7 repelling beads joined by 11 springs

Classical beads a to g move in three dimensions. Each of the springs ab, ad, ae, bc, be, bf, cd, ce, cf, de, fg has the energy r²/2, and each of the 21 pairs of beads adds 1/r, r being their distance. Springs can cross. Enclose the lowest energy E₀.

Bounds are rounded outwards (lower ones down, upper ones up), the best c down, and energies in other dimensions up. Gaps come from the printed bounds.

For any w > 0, 1/r ≥ m(w) − wr²/2 with m = (3/2)w^(1/3), and equality at w = 1/r³. Giving each pair a weight w leaves Σ m(w) plus a quadratic form in the positions, with the matrix Ω = L − L(w), where L is the springs' graph Laplacian and L(w) that of the weights. So Ω ⪰ 0 proves E₀ ≥ Σ m(w).

Equal weights. The degrees are 3, 4, 4, 3, 4, 3, 1, and det(λ − L) = λ(λ² − 5λ + 3)(λ² − 8λ + 14)(λ² − 9λ + 19). Its lowest nonzero root, 0.6972, must cover the eigenvalue 7w of L(w), so w = 0.0996 and E₀ ≥ 14.60.

Paths. There are 11, 7, 3 pairs at graph distances D = 1, 2, 3. Try w = c/D³. By Cauchy–Schwarz a pair's r² is at most D times the sum of r² along a shortest path, so it loads each spring there by c/D², shared equally among such paths. The loads, divided by c, are
fg: 1 + 2/4 + 3/9 = 1.8333
bf cf: 1 + (5/2)/4 + (3/2)/9 = 1.7917
ab cd: 1 + (5/3)/4 + 1/9 = 1.5278
be ce: 1 + (5/6)/4 + (1/2)/9 = 1.2639
ad bc: 1 + (2/3)/4 = 1.1667
ae de: 1 + (1/3)/4 = 1.0833
Loads up to 1 keep Ω ⪰ 0, so c ≈ 0.5455. The unrounded c gives m ≈ 1.2256, 0.6128, 0.4085 and E₀ ≥ 18.99. Testing Ω directly allows c = 0.5958, for 19.56.

Free weights. E is convex in the Gram matrix of the beads, so its minimum in 6 dimensions is easy to find, and its unrounded distances give the best w, here rounded down.
pairs | D | r | w | m
ab cd | 1 | 1.225 | 0.543 | 1.2237
ad | 1 | 1.113 | 0.725 | 1.3475
ae de | 1 | 0.982 | 1.05 | 1.5246
bc | 1 | 0.994 | 1.01 | 1.5050
be ce | 1 | 1.065 | 0.827 | 1.4080
bf cf | 1 | 1.255 | 0.506 | 1.1953
fg | 1 | 1.232 | 0.534 | 1.2169
ac bd | 2 | 1.615 | 0.237 | 0.9283
af df | 2 | 2.420 | 0.0705 | 0.6197
bg cg | 2 | 2.436 | 0.0692 | 0.6158
ef | 2 | 2.041 | 0.117 | 0.7336
ag dg | 3 | 3.623 | 0.021 | 0.4138
eg | 3 | 3.256 | 0.0289 | 0.4603
Ω has the diagonal 0.354, 0.808, 0.808, 0.354, 0.1, 1.196, 0.257, and exact elimination finds only the positive pivots 0.354, 0.217, 0.188, 0.02, 0.03, 0.007. So E₀ ≥ 21.121. Weights of 14 digits (<0.01 s) give 21.139143, and with the best of 150 descents in 3D,
21.139143 ≤ E₀ ≤ 21.139144.

Relative to the upper bound, the gap is 31% with equal weights, 10% with paths, 7.5% with the best c and under 0.0001% with free weights. The relaxed optimum spans 3 dimensions (numerically), with Σx² = 10.5, 1.11, 0.354 along its principal axes. The best energies found in 1D (23.7130) and in 2D (21.3228) obey the same bound.